Closed-form bounds for an acyclic C₁₄H₁₆ non-Kekulé diradical in the Hubbard model

The molecule is C₁₄H₁₆, with the SMILES [CH2]C([CH2])=CC=CC(C=C)=C(C=C)C=C. Its 14 carbons, numbered in that order, have one π orbital each, and the 13 bonds are 1–2–3, 4–5–6–7–8–9, 10–11–12, 13–14, 2–4, 7–10 and 10–13. The Hamiltonian is H = −t Σ hᵢⱼ + U Σ nᵢ↑nᵢ↓, where hᵢⱼ = Σσ (c†ᵢσ cⱼσ + h.c.) hops along a bond. Here t = 1 and U = 8, so energies are in units of t.

We bracket E₀, the lowest energy of this finite lattice model with 14 π electrons, from the bond graph and its spectrum. Working figures are rounded, while bounds come from interval arithmetic.

Bounds are rounded outwards (lower ones down, upper ones up), and working figures to the nearest. Gaps and percentages come from the printed bounds, and a percentage after “at least” is rounded down.

The graph is bipartite, with the eight atoms 1, 3, 4, 6, 8, 10, 12 and 14 on one sublattice and six on the other, so by Lieb's theorem the ground state has spin 1. Its adjacency matrix A has two zero eigenvalues, and the others are ±x, where y = x² solves y⁶ − 13y⁵ + 63y⁴ − 143y³ + 157y² − 76y + 11 = 0. So x = 2.1932, 1.8831, 1.4732, 1.1100, 1 and 0.4911. Dropping the repulsion gives E₀ ≥ −2Σx ≥ −16.302.

Langer and Mattis's bound splits H − 28 by spin, into two copies of Tσ + 2Σsᵢ(nᵢσ − ½), where Tσ is one spin's hopping and sᵢ = 2nᵢ,−σ − 1 = ±1 is conserved. With s the diagonal matrix of those signs, each is at least −½tr√(A² + 4 − 2(As + sA)). Changing sign on one sublattice reverses only the last term, so by concavity it can be dropped:
E₀ ≥ 28 − tr√(A² + 4) ≈ 28 − 2(2.9682 + 2.7470 + 2.4840 + 2.2874 + 2.2361 + 2.0594) − 2×2 = −5.5642, and the certified bound is E₀ ≥ −5.565.

Counting closed walks avoids the eigenvalues. From tr A² = 26, Jensen's inequality gives E₀ ≥ 28 − 14√(13/7 + 4) ≥ −5.883. The graph has 13 bonds, 15 two-bond paths, 16 three-bond paths and three three-armed stars, so tr A⁴ = 2×13 + 4×15 = 86 and tr A⁶ = 2×13 + 12×15 + 6×16 + 12×3 = 338. The Gauss rule with these moments of y = x² has nodes at the roots of 11y² − 52y + 29, 0.646 and 4.081, with weights 9.064 and 4.936. It can only overestimate √(y + 4), whose fourth derivative is negative, so E₀ ≥ −5.569, which recovers 99% of the 0.318 that Jensen lost.

For upper bounds, let the two spins fill the negative levels of −A with opposite staggered potentials ±Δ. At Δ = 3.8, with ω = √(x² + Δ²), each eigenvalue ±x contributes −x²/ω to the hopping energy and Δ/ω to the total staggered moment.

x | eigenvalues | ω | x²/ω | Δ/ω
2.1932 | 2 | 4.3875 | 1.0963 | 0.8661
1.8831 | 2 | 4.2410 | 0.8361 | 0.8960
1.4732 | 2 | 4.0756 | 0.5325 | 0.9324
1.1100 | 2 | 3.9588 | 0.3112 | 0.9599
1.0000 | 2 | 3.9294 | 0.2545 | 0.9671
0.4911 | 2 | 3.8316 | 0.0629 | 0.9918
0.0000 | 2 | 3.8000 | 0.0000 | 1.0000

The hopping energy is −6.1870, and the moment per atom is m = 0.94476. Each atom's double occupancy is (1 − mᵢ²)/4, and uneven moments only lower the total, so this spin-density wave's repulsion is at most 28(1 − m²) ≈ 3.0080, and E₀ ≤ −3.178. A self-consistent unrestricted determinant reaches −3.191, with |n↑ − n↓| = 0.97 (1, 3, 9, 12, 14), 0.94 (4, 5, 6, 8, 11, 13) and 0.91 (2, 7, 10) on the atoms in brackets.

A product of singlets puts the two-electron ground state on 2–4, 5–6, 7–10, 8–9, 11–12 and 13–14 (4 − √20 = −0.4721 each), and leaves one electron on each of atoms 1 and 3. The other seven bonds average to zero, so E₀ ≤ −2.832.

With the unrestricted determinant, −5.565 ≤ E₀ ≤ −3.191, a gap of 74% of that state's binding energy from separate atoms. A matrix-product state of bond dimension 200 reaches −4.249, so at least 44% of that gap is on the upper side. The ground state is also a trial state at any other U′, with energy E₀ + (U′ − 8)D, where D = Σ⟨nᵢ↑nᵢ↓⟩. Langer and Mattis's bound is −8.691 at U′ = 4 and −2.855 at U′ = 17.5, so (−2.855 + 4.249)/9.5 ≤ D ≤ (−4.249 + 8.691)/4. The mean double occupancy D/14 therefore lies between 0.010 and 0.080.